Testing the correlations of five spins 3/2

Let Cᵢⱼ = 4⟨Sᵢ·Sⱼ⟩, with ħ = 1. Does any state have these values?
  (a) C₁₂ = −5.4, C₁₃ = −1.6, C₁₄ = 0.4, C₁₅ = −1.9, C₂₃ = −6.8, C₂₄ = −7.8, C₂₅ = 4.3, C₃₄ = −0.2, C₃₅ = −8.8, C₄₅ = −8.3
  (b) C₁₂ = −3.5, C₁₃ = −1, C₁₄ = −13.5, C₁₅ = 0, C₂₃ = 0, C₂₄ = 1, C₂₅ = −7, C₃₄ = −2, C₃₅ = −13, C₄₅ = −1
  (c) C₁₂ = −5.4, C₁₃ = 5.4, C₁₄ = −0.6, C₁₅ = −5.4, C₂₃ = −5.4, C₂₄ = −5.4, C₂₅ = 5.4, C₃₄ = 5.4, C₃₅ = −11.4, C₄₅ = −5.4

(a) Each lies in a pair's range, [−15, 9]. The total spin S of a group fixes Σ Sᵢ·Sⱼ over its pairs at [S(S+1) − Σ s(s+1)]/2, and two groups with largest spins a ≥ b have a scalar product of at least −b(a + 1). So sums of C have floors, which the tables test on each group of sites.

For three sites, the sum over all pairs is at least 4·(3/4 − 3·(15/4))/2, at S = 1/2. The sum from each site in turn to the rest, such as C₁₂ + C₁₃, is at least 4·(−3/2)·4.
sites | all pairs ≥ −21 | each site with the rest ≥ −24
1 2 3 | −13.8 | −7, −12.2, −8.4
1 2 4 | −12.8 | −5, −13.2, −7.4
1 2 5 | −3 | −7.3, −1.1, 2.4
1 3 4 | −1.4 | −1.2, −1.8, 0.2
1 3 5 | −12.3 | −3.5, −10.4, −10.7
1 4 5 | −9.8 | −1.5, −7.9, −10.2
2 3 4 | −14.8 | −14.6, −7, −8
2 3 5 | −11.3 | −2.5, −15.6, −4.5
2 4 5 | −11.8 | −3.5, −16.1, −4
3 4 5 | −17.3 | −9, −8.5, −17.1

For four sites, the sum over all pairs is at least 4·(0 − 4·(15/4))/2, at S = 0. The sum from each site in turn to the rest, such as C₁₂ + C₁₃ + C₁₄, is at least 4·(−3/2)·(11/2). The three ways of splitting them into two pairs give sums such as C₁₃ + C₁₄ + C₂₃ + C₂₄, of at least 4·(−3)·4.
sites | all pairs ≥ −30 | each site with the rest ≥ −33 | two against two ≥ −48
1 2 3 4 | −21.4 | −6.6, −20, −8.6, −7.6 | −15.8, −12, −15
1 2 3 5 | −20.2 | −8.9, −7.9, −17.2, −6.4 | −6, −22.9, −11.5
1 2 4 5 | −18.7 | −6.9, −8.9, −15.7, −5.9 | −5, −23.4, −9
1 3 4 5 | −20.4 | −3.1, −10.6, −8.1, −19 | −10.5, −12, −18.3
2 3 4 5 | −27.6 | −10.3, −15.8, −16.3, −12.8 | −12.5, −11, −31.7

For five sites, the sum over all pairs is at least 4·(3/4 − 5·(15/4))/2, at S = 1/2. The sum from each site in turn to the rest, such as C₁₂ + C₁₃ + C₁₄ + C₁₅, is at least 4·(−3/2)·7.
sites | all pairs ≥ −36 | each site with the rest ≥ −42
1 2 3 4 5 | −36.1 | −8.5, −15.7, −17.4, −15.9, −14.7

So no state has them: C₁₂ + C₁₃ + C₁₄ + C₁₅ + C₂₃ + C₂₄ + C₂₅ + C₃₄ + C₃₅ + C₄₅ = −5.4 − 1.6 + 0.4 − 1.9 − 6.8 − 7.8 + 4.3 − 0.2 − 8.8 − 8.3 = −36.1 is 0.28% beyond its floor.

(b) Each lies in a pair's range, [−15, 9].

sites | all pairs ≥ −21 | each site with the rest ≥ −24
1 2 3 | −4.5 | −4.5, −3.5, −1
1 2 4 | −16 | −17, −2.5, −12.5
1 2 5 | −10.5 | −3.5, −10.5, −7
1 3 4 | −16.5 | −14.5, −3, −15.5
1 3 5 | −14 | −1, −14, −13
1 4 5 | −14.5 | −13.5, −14.5, −1
2 3 4 | −1 | 1, −2, −1
2 3 5 | −20 | −7, −13, −20
2 4 5 | −7 | −6, 0, −8
3 4 5 | −16 | −15, −3, −14

sites | all pairs ≥ −30 | each site with the rest ≥ −33 | two against two ≥ −48
1 2 3 4 | −19 | −18, −2.5, −3, −14.5 | −13.5, −19, −5.5
1 2 3 5 | −24.5 | −4.5, −10.5, −14, −20 | −8, −16.5, −24.5
1 2 4 5 | −24 | −17, −9.5, −13.5, −8 | −19.5, −3.5, −25
1 3 4 5 | −30.5 | −14.5, −16, −16.5, −14 | −28.5, −4, −28.5
2 3 4 5 | −22 | −6, −15, −2, −21 | −21, −10, −13

So no state has them: C₁₃ + C₁₄ + C₁₅ + C₃₄ + C₃₅ + C₄₅ = −1 − 13.5 − 2 − 13 − 1 = −30.5 is 1.7% beyond its floor.

(c) Each lies in a pair's range, [−15, 9].

sites | all pairs ≥ −21 | each site with the rest ≥ −24
1 2 3 | −5.4 | 0, −10.8, 0
1 2 4 | −11.4 | −6, −10.8, −6
1 2 5 | −5.4 | −10.8, 0, 0
1 3 4 | 10.2 | 4.8, 10.8, 4.8
1 3 5 | −11.4 | 0, −6, −16.8
1 4 5 | −11.4 | −6, −6, −10.8
2 3 4 | −5.4 | −10.8, 0, 0
2 3 5 | −11.4 | 0, −16.8, −6
2 4 5 | −5.4 | 0, −10.8, 0
3 4 5 | −11.4 | −6, 0, −16.8

sites | all pairs ≥ −30 | each site with the rest ≥ −33 | two against two ≥ −48
1 2 3 4 | −6 | −0.6, −16.2, 5.4, −0.6 | −6, −6, 0
1 2 3 5 | −16.8 | −5.4, −5.4, −11.4, −11.4 | 0, −27.6, −6
1 2 4 5 | −16.8 | −11.4, −5.4, −11.4, −5.4 | −6, −21.6, −6
1 3 4 5 | −12 | −0.6, −0.6, −0.6, −22.2 | −12, 0, −12
2 3 4 5 | −16.8 | −5.4, −11.4, −5.4, −11.4 | −6, 0, −27.6

For five sites, the sum over all pairs is at least 4·(3/4 − 5·(15/4))/2, at S = 1/2. The sum from each site in turn to the rest, such as C₁₂ + C₁₃ + C₁₄ + C₁₅, is at least 4·(−3/2)·7.
sites | all pairs ≥ −36 | each site with the rest ≥ −42
1 2 3 4 5 | −22.8 | −6, −10.8, −6, −6, −16.8

All pass, which alone proves nothing. They belong to the mixture of 60% ↑₁↓₂↑₃↑₄↓₅ and 40% (1,4)(3,5)↑₂, where (i,j) is a singlet and an arrow a fully polarized spin.